Three-index inequalities that P, Q and G leave violated

Example 1: the anion CH₄ClSi⁻ (SMILES C[SiH-]Cl) with its C–H6 bond stretched to 2.10 Å, in the valence orbitals of 6-31G

The anion CH₄ClSi⁻ (SMILES C[SiH-]Cl), with its C–H6 bond stretched from 1.09 to 2.10 Å. Its nuclei are fixed at these points, in Å:
C −0.006 0.751 −1.709
Si 0.142 −0.799 −0.588
Cl 0.011 0.241 1.453
H4 −0.149 0.428 −2.745
H5 0.907 1.349 −1.685
H6 −1.596 2.031 −1.217
H7 −1.297 −1.22 −0.57
We keep 20 electrons in 16 localized RHF/6-31G valence orbitals, freeze 22 core electrons and leave out everything beyond the span of the intrinsic atomic orbitals (built on a minimal ANO-RCC basis). Filled in Hartree–Fock: 1 = σ(C–Si), 2 = σ(C–H4), 3 = σ(C–H5), 4 = σ(C–H6), 5 = sp(Si), 6 = σ(Si–Cl), 7 = σ(Si–H7), 8 = s(Cl), 9 = p(Cl), 10 = p′(Cl). Empty: 11 = σ*(C–Si), 12 = σ*(C–H4), 13 = σ*(C–H5), 14 = σ*(C–H6), 15 = σ*(Si–Cl), 16 = σ*(Si–H7).

H is the Hamiltonian in these orbitals, defined by its integrals rounded to doubles, and E₀ is its lowest singlet energy, in this finite basis and not the continuum. Energies are in millihartree, measured from the Hartree–Fock energy, rounded to −788.42301 hartree. Hartree–Fock means the solution that our iterations reach, which need not be the lowest. Bounds are proved, rounding errors included, and other numbers are only computed. The bounds are rounded outwards, and the windows between them come from the printed numbers. A solve can stop short of its optimum, usually by under 0.1 millihartree, so two solves of the same program can differ slightly.

A lower bound L comes from a semidefinite program that writes H − L as a sum of squares, plus terms that vanish at this electron number and spin. The P, Q and G conditions supply the squares O†O in which O is a sum of terms a_p a_q (P), of terms a†_p a†_q (Q), or of terms a†_p a_q and a constant (G). The T2′ condition supplies (C + u)†(C + u) + (C + v)(C + v)†, whose three-body parts cancel. Here C is a sum of cubic terms a†_p a_q a_r, and u and v are sums of single annihilators. The T1 condition supplies C†C + CC† with C a sum of terms a_p a_q a_r. For a singlet, T1 and T2′ each split by the spin of C, into a doublet and a quartet part. The quartet part of T2′ has no u or v, so it is plain T2. The dual program minimizes the energy over one- and two-electron density matrices that give the vanishing terms a zero mean and no allowed square a negative one. No real state need have these relaxed density matrices. A square's mean is a quadratic form in its coefficients, so each condition says that this form's matrix has no negative eigenvalue. To write it, we normal-order the terms with respect to Hartree–Fock, and count distinct products of spin-orbital operators as orthonormal.

An upper bound comes from a trial state, for which we try two or more choices of orbitals and starting point, suggested by a rough solve with the whole T2′ doublet, and keep the most promising. Apart from the bound, we compute the state's second-order perturbation correction, from a random sample of its terms if there are too many to sum.

A selected-CI trial state of about 1 million determinants in localized orbitals gives E₀ ≤ −143.9, and second-order perturbation theory would lower its energy by 0.01. P, Q and G give E₀ ≥ −187.2, so the window between the bounds is 43.3 wide.

We show by hand that no state has the relaxed density matrices of P, Q and G. Any C that is cubic in creators and annihilators has {C†, C} = C†C + CC† ≥ 0, and this anticommutator is at most a two-electron operator. To find short C that violate it, we take the terms that weigh most in the lowest eigenvectors of the T1 and T2 matrices, up to 900 for each spin and symmetry, and run a beam search over sums of up to four of them. Here are a few, picked for both violation and variety, with their coefficients rounded to integers. Spin orbitals are written as an orbital's number and a spin, n is a†a, and means are in thousandths. Everything is real, so ⟨{B†, A}⟩ = ⟨{A†, B}⟩.

Inequality 1 is of type T2, on 7 = σ(Si–H7), 14 = σ*(C–H6) and 16 = σ*(Si–H7).
Let C = a†14↓ a16↑ a7↑.
{C†, C} = n14↓ + n7↑ n16↑ − n7↑ n14↓ − n14↓ n16↑
operator | trial state | relaxed
n14↓ | 89.24 | 108.88
n7↑ n16↑ | 3.30 | 2.01
n7↑ n14↓ | 87.93 | 103.89
n14↓ n16↑ | 1.73 | 8.19
At the relaxed density matrices:
⟨{C†, C}⟩ = 108.88 + 2.01 − 103.89 − 8.19 = −1.19
That is negative, where the trial state gives 2.88. Imposing T2′ on this triple of orbitals, with every choice of spins and any u and v, raises the lower bound by 0.01.

Inequality 2 is of type T1, on 1 = σ(C–Si), 7 = σ(Si–H7), 11 = σ*(C–Si) and 16 = σ*(Si–H7).
Let A = a16↑ a7↑ a1↑ and B = a11↑ a7↑ a1↑.
{A†, A} = 1 − n1↑ − n7↑ − n16↑ + n1↑ n7↑ + n1↑ n16↑ + n7↑ n16↑
{B†, B} = 1 − n1↑ − n7↑ − n11↑ + n1↑ n7↑ + n1↑ n11↑ + n7↑ n11↑
{A†, B} = −a†16↑ a11↑ + n1↑ a†16↑ a11↑ + n7↑ a†16↑ a11↑
operator | trial state | relaxed
n1↑ | 985.5 | 976.9
n7↑ | 987.8 | 982.1
n16↑ | 14.1 | 18.7
n1↑ n7↑ | 973.6 | 964.8
n1↑ n16↑ | 13.4 | 11.9
n7↑ n16↑ | 3.3 | 2.0
a†16↑ a11↑ | 1.4 | 2.8
n1↑ a†16↑ a11↑ | 2.7 | 5.0
n7↑ a†16↑ a11↑ | 0.4 | 2.0
n11↑ | 17.7 | 26.7
n1↑ n11↑ | 6.4 | 5.4
n7↑ n11↑ | 16.9 | 19.8
At the relaxed density matrices:
⟨{A†, A}⟩ = 1000 − 976.9 − 982.1 − 18.7 + 964.8 + 11.9 + 2.0 = 1.0
⟨{B†, B}⟩ = 1000 − 976.9 − 982.1 − 26.7 + 964.8 + 5.4 + 19.8 = 4.3
⟨{A†, B}⟩ = −2.8 + 5.0 + 2.0 = 4.2
Take C = 2A − B. Then ⟨{C†, C}⟩ = 4·1.0 + 4.3 − 4·4.2 = −8.5.
That is negative, where the trial state gives 10.7. Imposing T1 on these triples of orbitals, with every choice of spins, raises the lower bound by 0.09.

Inequality 3 is of type T1, on 5 = sp(Si), 7 = σ(Si–H7), 15 = σ*(Si–Cl) and 16 = σ*(Si–H7).
Let A = a16↑ a5↑ a7↓ and B = a15↑ a5↑ a7↓.
{A†, A} = 1 − n5↑ − n16↑ − n7↓ + n5↑ n16↑ + n5↑ n7↓ + n7↓ n16↑
{B†, B} = 1 − n5↑ − n15↑ − n7↓ + n5↑ n15↑ + n5↑ n7↓ + n7↓ n15↑
{A†, B} = −a†16↑ a15↑ + n5↑ a†16↑ a15↑ + n7↓ a†16↑ a15↑
operator | trial state | relaxed
n5↑ | 985.7 | 968.5
n16↑ | 14.1 | 18.7
n7↓ | 987.8 | 982.1
n5↑ n16↑ | 12.1 | 8.6
n5↑ n7↓ | 974.3 | 958.2
n7↓ n16↑ | 3.5 | 2.1
a†16↑ a15↑ | 0.0 | 0.1
n5↑ a†16↑ a15↑ | 0.8 | 2.8
n7↓ a†16↑ a15↑ | 0.6 | 0.7
n15↑ | 15.0 | 26.3
n5↑ n15↑ | 8.6 | 8.8
n7↓ n15↑ | 14.4 | 18.8
At the relaxed density matrices:
⟨{A†, A}⟩ = 1000 − 968.5 − 18.7 − 982.1 + 8.6 + 958.2 + 2.1 = −0.4
⟨{B†, B}⟩ = 1000 − 968.5 − 26.3 − 982.1 + 8.8 + 958.2 + 18.8 = 8.9
⟨{A†, B}⟩ = −0.1 + 2.8 + 0.7 = 3.4
Take C = 3A − B. Then ⟨{C†, C}⟩ = −9·0.4 + 8.9 − 6·3.4 = −15.1.
That is negative, where the trial state gives 21.1. Imposing T1 on these triples of orbitals, with every choice of spins, raises the lower bound by 0.08.

Inequality 4 is of type T2, on 7 = σ(Si–H7), 14 = σ*(C–H6), 15 = σ*(Si–Cl) and 16 = σ*(Si–H7).
Let A = a†14↓ a16↓ a7↑ and B = a†14↓ a15↓ a7↑.
{A†, A} = n14↓ − n7↑ n14↓ + n7↑ n16↓ − n14↓ n16↓
{B†, B} = n14↓ − n7↑ n14↓ + n7↑ n15↓ − n14↓ n15↓
{A†, B} = n7↑ a†16↓ a15↓ − n14↓ a†16↓ a15↓
operator | trial state | relaxed
n14↓ | 89.24 | 108.88
n7↑ n14↓ | 87.93 | 103.89
n7↑ n16↓ | 3.51 | 2.11
n14↓ n16↓ | 1.35 | 8.20
n7↑ a†16↓ a15↓ | 0.61 | 0.71
n14↓ a†16↓ a15↓ | 0.01 | −1.73
n7↑ n15↓ | 14.37 | 18.81
n14↓ n15↓ | 1.58 | 12.71
At the relaxed density matrices:
⟨{A†, A}⟩ = 108.88 − 103.89 + 2.11 − 8.20 = −1.10
⟨{B†, B}⟩ = 108.88 − 103.89 + 18.81 − 12.71 = 11.09
⟨{A†, B}⟩ = 0.71 + 1.73 = 2.44
Take C = 3A − B. Then ⟨{C†, C}⟩ = −9·1.10 + 11.09 − 6·2.44 = −13.45.
That is negative, where the trial state gives 41.73. Imposing T2′ on these triples of orbitals, with every choice of spins and any u and v, raises the lower bound by 0.02.

Inequality 5 is of type T1, on 1 = σ(C–Si), 7 = σ(Si–H7), 11 = σ*(C–Si) and 16 = σ*(Si–H7).
Let A = a16↑ a1↑ a7↓ and B = a11↑ a1↑ a7↓.
{A†, A} = 1 − n1↑ − n16↑ − n7↓ + n1↑ n16↑ + n1↑ n7↓ + n7↓ n16↑
{B†, B} = 1 − n1↑ − n11↑ − n7↓ + n1↑ n11↑ + n1↑ n7↓ + n7↓ n11↑
{A†, B} = −a†16↑ a11↑ + n1↑ a†16↑ a11↑ + n7↓ a†16↑ a11↑
operator | trial state | relaxed
n1↑ | 985.52 | 976.88
n16↑ | 14.06 | 18.75
n7↓ | 987.84 | 982.14
n1↑ n16↑ | 13.35 | 11.92
n1↑ n7↓ | 973.90 | 965.33
n7↓ n16↑ | 3.51 | 2.11
a†16↑ a11↑ | 1.41 | 2.76
n1↑ a†16↑ a11↑ | 2.67 | 4.98
n7↓ a†16↑ a11↑ | 0.48 | 2.13
n11↑ | 17.73 | 26.67
n1↑ n11↑ | 6.36 | 5.39
n7↓ n11↑ | 17.10 | 19.40
At the relaxed density matrices:
⟨{A†, A}⟩ = 1000 − 976.88 − 18.75 − 982.14 + 11.92 + 965.33 + 2.11 = 1.59
⟨{B†, B}⟩ = 1000 − 976.88 − 26.67 − 982.14 + 5.39 + 965.33 + 19.40 = 4.43
⟨{A†, B}⟩ = −2.76 + 4.98 + 2.13 = 4.35
Take C = A − B. Then ⟨{C†, C}⟩ = 1.59 + 4.43 − 2·4.35 = −2.68.
That is negative, where the trial state gives 6.13. Imposing T1 on these triples of orbitals, with every choice of spins, raises the lower bound by 0.09.

Inequality 6 is of type T2, on 4 = σ(C–H6), 5 = sp(Si), 14 = σ*(C–H6) and 15 = σ*(Si–Cl).
Let A = a†5↓ a14↑ a5↑, B = a†15↓ a15↑ a14↑ and D = a†14↓ a5↑ a4↑.
{A†, A} = n5↓ + n5↑ n14↑ − n5↑ n5↓ − n5↓ n14↑
{B†, B} = n15↓ + n14↑ n15↑ − n14↑ n15↓ − n15↑ n15↓
{D†, D} = n14↓ + n4↑ n5↑ − n4↑ n14↓ − n5↑ n14↓
{A†, B} = a†5↑ a†15↓ a5↓ a15↑
{A†, D} = a†14↑ a†14↓ a5↓ a4↑
{B†, D} = 0
operator | trial state | relaxed
n5↓ | 985.72 | 968.54
n5↑ n14↑ | 84.51 | 86.65
n5↑ n5↓ | 980.55 | 959.43
n5↓ n14↑ | 86.93 | 95.95
a†5↑ a†15↓ a5↓ a15↑ | 0.02 | −1.81
a†14↑ a†14↓ a5↓ a4↑ | −19.85 | −32.26
n15↓ | 14.99 | 26.29
n14↑ n15↑ | 1.58 | 12.71
n14↑ n15↓ | 2.52 | 17.57
n15↑ n15↓ | 10.79 | 20.55
n14↓ | 89.24 | 108.88
n4↑ n5↑ | 899.87 | 884.56
n4↑ n14↓ | 11.29 | 22.60
n5↑ n14↓ | 86.93 | 95.95
At the relaxed density matrices:
⟨{A†, A}⟩ = 968.54 + 86.65 − 959.43 − 95.95 = −0.19
⟨{B†, B}⟩ = 26.29 + 12.71 − 17.57 − 20.55 = 0.88
⟨{D†, D}⟩ = 108.88 + 884.56 − 22.60 − 95.95 = 874.89
⟨{A†, B}⟩ = −1.81
⟨{A†, D}⟩ = −32.26
Take C = 20A + 11B + D. Then ⟨{C†, C}⟩ = −400·0.19 + 121·0.88 + 874.89 − 440·1.81 − 40·32.26 = −1181.43.
That is negative, where the trial state gives 1600.15. Imposing T2′ on these triples of orbitals, with every choice of spins and any u and v, raises the lower bound by 0.05.

Inequality 7 is of type T1, on 4 = σ(C–H6), 5 = sp(Si), 7 = σ(Si–H7), 11 = σ*(C–Si), 15 = σ*(Si–Cl) and 16 = σ*(Si–H7).
Let A = a16↑ a7↑ a5↑, B = a16↑ a7↑ a4↑, D = a15↑ a7↑ a5↑ and F = a11↑ a7↑ a5↑.
{A†, A} = 1 − n5↑ − n7↑ − n16↑ + n5↑ n7↑ + n5↑ n16↑ + n7↑ n16↑
{B†, B} = 1 − n4↑ − n7↑ − n16↑ + n4↑ n7↑ + n4↑ n16↑ + n7↑ n16↑
{D†, D} = 1 − n5↑ − n7↑ − n15↑ + n5↑ n7↑ + n5↑ n15↑ + n7↑ n15↑
{F†, F} = 1 − n5↑ − n7↑ − n11↑ + n5↑ n7↑ + n5↑ n11↑ + n7↑ n11↑
{A†, B} = −a†5↑ a4↑ + n7↑ a†5↑ a4↑ + n16↑ a†5↑ a4↑
{A†, D} = −a†16↑ a15↑ + n5↑ a†16↑ a15↑ + n7↑ a†16↑ a15↑
{A†, F} = −a†16↑ a11↑ + n5↑ a†16↑ a11↑ + n7↑ a†16↑ a11↑
{B†, D} = a†4↑ a†16↑ a15↑ a5↑
{B†, F} = a†4↑ a†16↑ a11↑ a5↑
{D†, F} = −a†15↑ a11↑ + n5↑ a†15↑ a11↑ + n7↑ a†15↑ a11↑
operator | trial state | relaxed
n5↑ | 985.7 | 968.5
n7↑ | 987.8 | 982.1
n16↑ | 14.1 | 18.7
n5↑ n7↑ | 973.8 | 958.9
n5↑ n16↑ | 12.1 | 8.6
n7↑ n16↑ | 3.3 | 2.0
a†5↑ a4↑ | −6.7 | −11.6
n7↑ a†5↑ a4↑ | −6.6 | −12.6
n16↑ a†5↑ a4↑ | −0.4 | 0.1
a†16↑ a15↑ | 0.0 | 0.1
n5↑ a†16↑ a15↑ | 0.8 | 2.8
n7↑ a†16↑ a15↑ | 0.6 | 0.8
a†16↑ a11↑ | 1.4 | 2.8
n5↑ a†16↑ a11↑ | −0.2 | −2.7
n7↑ a†16↑ a11↑ | 0.4 | 2.0
n4↑ | 912.9 | 906.6
n4↑ n7↑ | 901.8 | 891.8
n4↑ n16↑ | 12.4 | 13.3
a†4↑ a†16↑ a15↑ a5↑ | −0.1 | −0.2
a†4↑ a†16↑ a11↑ a5↑ | −0.2 | −1.3
n15↑ | 15.0 | 26.3
n5↑ n15↑ | 8.6 | 8.8
n7↑ n15↑ | 14.4 | 19.5
a†15↑ a11↑ | 1.7 | 3.0
n5↑ a†15↑ a11↑ | 0.7 | 1.2
n7↑ a†15↑ a11↑ | 1.6 | 2.1
n11↑ | 17.7 | 26.7
n5↑ n11↑ | 14.2 | 13.2
n7↑ n11↑ | 16.9 | 19.8
At the relaxed density matrices:
⟨{A†, A}⟩ = 1000 − 968.5 − 982.1 − 18.7 + 958.9 + 8.6 + 2.0 = 0.2
⟨{B†, B}⟩ = 1000 − 906.6 − 982.1 − 18.7 + 891.8 + 13.3 + 2.0 = −0.3
⟨{D†, D}⟩ = 1000 − 968.5 − 982.1 − 26.3 + 958.9 + 8.8 + 19.5 = 10.3
⟨{F†, F}⟩ = 1000 − 968.5 − 982.1 − 26.7 + 958.9 + 13.2 + 19.8 = 14.6
⟨{A†, B}⟩ = 11.6 − 12.6 + 0.1 = −0.9
⟨{A†, D}⟩ = −0.1 + 2.8 + 0.8 = 3.5
⟨{A†, F}⟩ = −2.8 − 2.7 + 2.0 = −3.5
⟨{B†, D}⟩ = −0.2
⟨{B†, F}⟩ = −1.3
⟨{D†, F}⟩ = −3.0 + 1.2 + 2.1 = 0.3
Take C = 3A + 2B − D + F. Then ⟨{C†, C}⟩ = 9·0.2 − 4·0.3 + 10.3 + 14.6 − 12·0.9 − 6·3.5 − 6·3.5 + 4·0.2 − 4·1.3 − 2·0.3 = −32.3.
That is negative, where the trial state gives 26.4. Imposing T1 on these triples of orbitals, with every choice of spins, raises the lower bound by 0.17.

Now we try longer operators. For each condition below we find the lowest eigenvector of its whole matrix at the relaxed density matrices of P, Q and G. We rank its cubic terms by their squared coefficient times their diagonal element's height above that eigenvalue. We take the highest, with every choice of spins on the same orbitals, and impose the condition on those alone, with any u and v for T2′. The eigenvalues are those of that smaller matrix, in thousandths. A negative eigenvalue is a violation, and any above −0.05 is shown as 0.

T1 doublet:
cubic terms | lowest eigenvalue | fifth | E₀ ≥ | gain
11 | −1.7 | 0 | −187.2 | 0.0
41 | −6.1 | −0.8 | −186.9 | 0.3
143 | −10.9 | −5.5 | −185.0 | 2.2
413 | −13.8 | −9.9 | −175.8 | 11.4
1360 (all) | −14.5 | −12.9 | −163.3 | 23.9

T1 quartet:
cubic terms | lowest eigenvalue | fifth | E₀ ≥ | gain
10 | −2.7 | 0 | −187.2 | 0.0
30 | −5.4 | 0 | −186.9 | 0.3
100 | −6.7 | −3.2 | −185.5 | 1.7
560 (all) | −7.0 | −5.5 | −180.2 | 7.0

T2′ doublet:
cubic terms | lowest eigenvalue | fifth | E₀ ≥ | gain
17 | 0 | 0 | −187.2 | 0.0
49 | −8.7 | 0 | −186.0 | 1.2
167 | −23.4 | −7.3 | −179.6 | 7.6
445 | −31.6 | −15.2 | −168.9 | 18.3
1391 | −36.3 | −23.9 | −152.6 | 34.6
4096 (all) | −37.3 | −31.6 | −145.2 | 42.0

Example 2: [Cl···CH₃···OOH]⁻ with C 2.19 Å from Cl and 1.83 Å from O6 (singlet), in the valence orbitals of 6-31G

The definitions and methods carry over from above, with every symbol now referring to this example.

The reacting complex [Cl···CH₃···OOH]⁻, with C 2.19 Å from Cl and 1.83 Å from O6, in a straight line. Its nuclei are fixed at these points, in Å:
C 0.296 −0.014 0
H2 −0.772 −0.173 0
H3 0.83 0.066 −0.935
H4 0.83 0.066 0.935
Cl −0.027 2.152 0
O6 0.566 −1.824 0
O7 −0.764 −2.323 0
H8 −0.622 −3.278 0
We keep 28 electrons in 20 localized RHF/6-31G valence orbitals, freeze 16 core electrons and leave out everything beyond the span of the intrinsic atomic orbitals (built on a minimal ANO-RCC basis). Filled in Hartree–Fock: 1 = σ(C–H2), 2 = σ(C–H3), 3 = σ(C–H4), 4 = σ(C–O6), 5 = s(Cl), 6 = p(Cl), 7 = pz(Cl), 8 = p′(Cl), 9 = sp(O6), 10 = pz(O6), 11 = σ(O6–O7), 12 = sp(O7), 13 = pz(O7), 14 = σ(O7–H8). Empty: 15 = σ*(C–H2), 16 = σ*(C–H3), 17 = σ*(C–H4), 18 = σ*(C–O6), 19 = σ*(O6–O7), 20 = σ*(O7–H8).

Energies are in millihartree, measured from the Hartree–Fock energy, rounded to −649.18515 hartree.

A selected-CI trial state of about 1.6 million determinants in localized orbitals gives E₀ ≤ −159.8, and second-order perturbation theory would lower its energy by less than 0.01. P, Q and G give E₀ ≥ −195.2, so the window between the bounds is 35.4 wide.

Inequality 1 is of type T1, on 3 = σ(C–H4), 17 = σ*(C–H4) and 18 = σ*(C–O6).
Let C = a17↑ a3↑ a18↓.
{C†, C} = 1 − n3↑ − n17↑ − n18↓ + n3↑ n17↑ + n3↑ n18↓ + n17↑ n18↓
operator | trial state | relaxed
n3↑ | 988.3 | 984.7
n17↑ | 11.3 | 15.2
n18↓ | 23.8 | 36.6
n3↑ n17↑ | 1.2 | 0.6
n3↑ n18↓ | 22.2 | 29.2
n17↑ n18↓ | 1.2 | 5.0
At the relaxed density matrices:
⟨{C†, C}⟩ = 1000 − 984.7 − 15.2 − 36.6 + 0.6 + 29.2 + 5.0 = −1.7
That is negative, where the trial state gives 1.2. Imposing T1 on this triple of orbitals, with every choice of spins, raises the lower bound by 0.13.

Inequality 2 is of type T2, on 14 = σ(O7–H8), 19 = σ*(O6–O7) and 20 = σ*(O7–H8).
Let A = a†19↓ a14↓ a20↑ and B = a†19↑ a20↑ a14↑.
{A†, A} = n19↓ + n14↓ n20↑ − n19↓ n20↑ − n14↓ n19↓
{B†, B} = n19↑ − n14↑ n19↑ + n14↑ n20↑ − n19↑ n20↑
{A†, B} = −a†19↑ a†14↓ a19↓ a14↑
operator | trial state | relaxed
n19↓ | 33.9 | 41.1
n14↓ n20↑ | 3.8 | 4.5
n19↓ n20↑ | 2.0 | 10.8
n14↓ n19↓ | 32.8 | 36.1
a†19↑ a†14↓ a19↓ a14↑ | −0.4 | −1.5
n19↑ | 33.9 | 41.1
n14↑ n19↑ | 32.8 | 36.1
n14↑ n20↑ | 2.4 | 3.1
n19↑ n20↑ | 0.9 | 8.1
At the relaxed density matrices:
⟨{A†, A}⟩ = 41.1 + 4.5 − 10.8 − 36.1 = −1.3
⟨{B†, B}⟩ = 41.1 − 36.1 + 3.1 − 8.1 = 0.0
⟨{A†, B}⟩ = 1.5
Take C = A − B. Then ⟨{C†, C}⟩ = −1.3 + 0.0 − 2·1.5 = −4.3.
That is negative, where the trial state gives 4.7. Imposing T2′ on these triples of orbitals, with every choice of spins and any u and v, raises the lower bound by 0.06.

Inequality 3 is of type T2, on 11 = σ(O6–O7), 14 = σ(O7–H8), 19 = σ*(O6–O7) and 20 = σ*(O7–H8).
Let A = a†19↓ a20↑ a14↑ and B = a†14↓ a14↑ a11↑.
{A†, A} = n19↓ + n14↑ n20↑ − n14↑ n19↓ − n19↓ n20↑
{B†, B} = n14↓ + n11↑ n14↑ − n11↑ n14↓ − n14↑ n14↓
{A†, B} = a†20↑ a†14↓ a19↓ a11↑
operator | trial state | relaxed
n19↓ | 33.9 | 41.1
n14↑ n20↑ | 2.4 | 3.1
n14↑ n19↓ | 32.4 | 34.5
n19↓ n20↑ | 2.0 | 10.8
a†20↑ a†14↓ a19↓ a11↑ | 0.3 | 1.6
n14↓ | 988.2 | 986.5
n11↑ n14↑ | 961.4 | 958.6
n11↑ n14↓ | 962.4 | 960.1
n14↑ n14↓ | 985.3 | 983.5
At the relaxed density matrices:
⟨{A†, A}⟩ = 41.1 + 3.1 − 34.5 − 10.8 = −1.1
⟨{B†, B}⟩ = 986.5 + 958.6 − 960.1 − 983.5 = 1.5
⟨{A†, B}⟩ = 1.6
Take C = 2A − B. Then ⟨{C†, C}⟩ = −4·1.1 + 1.5 − 4·1.6 = −9.3.
That is negative, where the trial state gives 8.3. Imposing T2′ on these triples of orbitals, with every choice of spins and any u and v, raises the lower bound by 0.12.

Inequality 4 is of type T1, on 2 = σ(C–H3), 4 = σ(C–O6), 16 = σ*(C–H3) and 18 = σ*(C–O6).
Let A = a18↑ a16↑ a2↑ and B = a18↑ a16↑ a4↑.
{A†, A} = 1 − n2↑ − n16↑ − n18↑ + n2↑ n16↑ + n2↑ n18↑ + n16↑ n18↑
{B†, B} = 1 − n4↑ − n16↑ − n18↑ + n4↑ n16↑ + n4↑ n18↑ + n16↑ n18↑
{A†, B} = −a†2↑ a4↑ + n16↑ a†2↑ a4↑ + n18↑ a†2↑ a4↑
operator | trial state | relaxed
n2↑ | 988.3 | 984.7
n16↑ | 11.3 | 15.2
n18↑ | 23.8 | 36.6
n2↑ n16↑ | 1.2 | 0.6
n2↑ n18↑ | 22.4 | 29.9
n16↑ n18↑ | 0.5 | 4.5
a†2↑ a4↑ | 2.2 | 2.3
n16↑ a†2↑ a4↑ | 0.5 | 0.8
n18↑ a†2↑ a4↑ | 1.7 | 2.8
n4↑ | 982.9 | 973.0
n4↑ n16↑ | 10.7 | 12.3
n4↑ n18↑ | 8.3 | 10.8
At the relaxed density matrices:
⟨{A†, A}⟩ = 1000 − 984.7 − 15.2 − 36.6 + 0.6 + 29.9 + 4.5 = −1.5
⟨{B†, B}⟩ = 1000 − 973.0 − 15.2 − 36.6 + 12.3 + 10.8 + 4.5 = 2.8
⟨{A†, B}⟩ = −2.3 + 0.8 + 2.8 = 1.3
Take C = 2A − B. Then ⟨{C†, C}⟩ = −4·1.5 + 2.8 − 4·1.3 = −8.4.
That is negative, where the trial state gives 4.3. Imposing T1 on these triples of orbitals, with every choice of spins, raises the lower bound by 0.15.

Inequality 5 is of type T2, on 9 = sp(O6), 11 = σ(O6–O7), 12 = sp(O7), 18 = σ*(C–O6) and 19 = σ*(O6–O7).
Let A = a†18↓ a19↑ a11↑, B = a†18↓ a19↑ a9↑ and D = a†18↓ a19↑ a12↑.
{A†, A} = n18↓ + n11↑ n19↑ − n11↑ n18↓ − n18↓ n19↑
{B†, B} = n18↓ + n9↑ n19↑ − n9↑ n18↓ − n18↓ n19↑
{D†, D} = n18↓ + n12↑ n19↑ − n12↑ n18↓ − n18↓ n19↑
{A†, B} = n19↑ a†11↑ a9↑ − n18↓ a†11↑ a9↑
{A†, D} = n19↑ a†11↑ a12↑ − n18↓ a†11↑ a12↑
{B†, D} = n19↑ a†9↑ a12↑ − n18↓ a†9↑ a12↑
operator | trial state | relaxed
n18↓ | 23.8 | 36.6
n11↑ n19↑ | 7.4 | 11.2
n11↑ n18↓ | 21.1 | 29.3
n18↓ n19↑ | 3.5 | 18.5
n19↑ a†11↑ a9↑ | 6.4 | 6.9
n18↓ a†11↑ a9↑ | 0.1 | 0.6
n19↑ a†11↑ a12↑ | 6.0 | 7.2
n18↓ a†11↑ a12↑ | 0.9 | 1.3
n9↑ n19↑ | 31.2 | 36.8
n9↑ n18↓ | 23.2 | 34.2
n19↑ a†9↑ a12↑ | −1.1 | −1.8
n18↓ a†9↑ a12↑ | −0.2 | −0.7
n12↑ n19↑ | 31.7 | 37.0
n12↑ n18↓ | 23.3 | 34.1
At the relaxed density matrices:
⟨{A†, A}⟩ = 36.6 + 11.2 − 29.3 − 18.5 = 0.0
⟨{B†, B}⟩ = 36.6 + 36.8 − 34.2 − 18.5 = 20.7
⟨{D†, D}⟩ = 36.6 + 37.0 − 34.1 − 18.5 = 21.0
⟨{A†, B}⟩ = 6.9 − 0.6 = 6.3
⟨{A†, D}⟩ = 7.2 − 1.3 = 5.9
⟨{B†, D}⟩ = −1.8 + 0.7 = −1.1
Take C = 3A − B − D. Then ⟨{C†, C}⟩ = 9·0.0 + 20.7 + 21.0 − 6·6.3 − 6·5.9 − 2·1.1 = −33.7.
That is negative, where the trial state gives 46.2. Imposing T2′ on these triples of orbitals, with every choice of spins and any u and v, raises the lower bound by 0.09.

Inequality 6 is of type T1, on 1 = σ(C–H2), 2 = σ(C–H3), 3 = σ(C–H4), 16 = σ*(C–H3), 17 = σ*(C–H4) and 18 = σ*(C–O6).
Let A = a18↑ a17↑ a3↓, B = a18↑ a17↑ a1↓, D = a18↑ a17↑ a2↓ and F = a18↑ a16↑ a1↓.
{A†, A} = 1 − n17↑ − n18↑ − n3↓ + n17↑ n18↑ + n3↓ n17↑ + n3↓ n18↑
{B†, B} = 1 − n17↑ − n18↑ − n1↓ + n17↑ n18↑ + n1↓ n17↑ + n1↓ n18↑
{D†, D} = 1 − n17↑ − n18↑ − n2↓ + n17↑ n18↑ + n2↓ n17↑ + n2↓ n18↑
{F†, F} = 1 − n16↑ − n18↑ − n1↓ + n16↑ n18↑ + n1↓ n16↑ + n1↓ n18↑
{A†, B} = −a†3↓ a1↓ + n17↑ a†3↓ a1↓ + n18↑ a†3↓ a1↓
{A†, D} = −a†3↓ a2↓ + n17↑ a†3↓ a2↓ + n18↑ a†3↓ a2↓
{A†, F} = a†17↑ a†3↓ a1↓ a16↑
{B†, D} = −a†1↓ a2↓ + n17↑ a†1↓ a2↓ + n18↑ a†1↓ a2↓
{B†, F} = −a†17↑ a16↑ + n18↑ a†17↑ a16↑ + n1↓ a†17↑ a16↑
{D†, F} = a†17↑ a†2↓ a1↓ a16↑
operator | trial state | relaxed
n17↑ | 11.3 | 15.2
n18↑ | 23.8 | 36.6
n3↓ | 988.3 | 984.7
n17↑ n18↑ | 0.5 | 4.5
n3↓ n17↑ | 2.3 | 1.2
n3↓ n18↑ | 22.2 | 29.2
a†3↓ a1↓ | 0.6 | 0.1
n17↑ a†3↓ a1↓ | 0.6 | 0.0
n18↑ a†3↓ a1↓ | −0.6 | −1.8
a†3↓ a2↓ | 0.6 | −0.1
n17↑ a†3↓ a2↓ | 0.6 | 0.1
n18↑ a†3↓ a2↓ | −0.6 | −2.0
a†17↑ a†3↓ a1↓ a16↑ | 0.1 | 0.5
n1↓ | 988.3 | 984.5
n1↓ n17↑ | 10.6 | 9.6
n1↓ n18↑ | 22.1 | 28.5
a†1↓ a2↓ | 0.6 | 0.1
n17↑ a†1↓ a2↓ | 0.0 | −0.4
n18↑ a†1↓ a2↓ | −0.6 | −1.8
a†17↑ a16↑ | 0.3 | 0.2
n18↑ a†17↑ a16↑ | 0.0 | 1.3
n1↓ a†17↑ a16↑ | 0.4 | 0.9
n2↓ | 988.3 | 984.7
n2↓ n17↑ | 10.6 | 9.5
n2↓ n18↑ | 22.2 | 29.2
a†17↑ a†2↓ a1↓ a16↑ | 0.5 | 1.8
n16↑ | 11.3 | 15.2
n16↑ n18↑ | 0.5 | 4.5
n1↓ n16↑ | 10.6 | 9.6
At the relaxed density matrices:
⟨{A†, A}⟩ = 1000 − 15.2 − 36.6 − 984.7 + 4.5 + 1.2 + 29.2 = −1.6
⟨{B†, B}⟩ = 1000 − 15.2 − 36.6 − 984.5 + 4.5 + 9.6 + 28.5 = 6.3
⟨{D†, D}⟩ = 1000 − 15.2 − 36.6 − 984.7 + 4.5 + 9.5 + 29.2 = 6.7
⟨{F†, F}⟩ = 1000 − 15.2 − 36.6 − 984.5 + 4.5 + 9.6 + 28.5 = 6.3
⟨{A†, B}⟩ = −0.1 + 0.0 − 1.8 = −1.9
⟨{A†, D}⟩ = 0.1 + 0.1 − 2.0 = −1.8
⟨{A†, F}⟩ = 0.5
⟨{B†, D}⟩ = −0.1 − 0.4 − 1.8 = −2.3
⟨{B†, F}⟩ = −0.2 + 1.3 + 0.9 = 2.0
⟨{D†, F}⟩ = 1.8
Take C = 3A + B + D − F. Then ⟨{C†, C}⟩ = −9·1.6 + 6.3 + 6.7 + 6.3 − 6·1.9 − 6·1.8 − 6·0.5 − 2·2.3 − 2·2.0 − 2·1.8 = −32.5.
That is negative, where the trial state gives 32.5. Imposing T1 on these triples of orbitals, with every choice of spins, raises the lower bound by 0.24.

Now we try longer operators.

T1 doublet:
cubic terms | lowest eigenvalue | fifth | E₀ ≥ | gain
14 | −3.0 | 0 | −195.1 | 0.1
37 | −6.2 | 0 | −194.6 | 0.6
139 | −9.1 | −4.2 | −192.3 | 2.9
393 | −10.8 | −6.4 | −189.0 | 6.2
1237 | −11.3 | −9.1 | −180.3 | 14.9
2660 (all) | −11.3 | −10.3 | −178.0 | 17.2

T2′ doublet:
cubic terms | lowest eigenvalue | fifth | E₀ ≥ | gain
16 | −1.4 | 0 | −195.2 | 0.0
44 | −16.0 | 0 | −194.3 | 0.9
145 | −21.1 | −2.6 | −193.3 | 1.9
462 | −25.0 | −7.6 | −189.7 | 5.5
1429 | −27.6 | −14.3 | −176.5 | 18.7
3769 | −28.3 | −20.6 | −162.7 | 32.5
8000 (all) | −28.3 | −23.1 | −161.0 | 34.2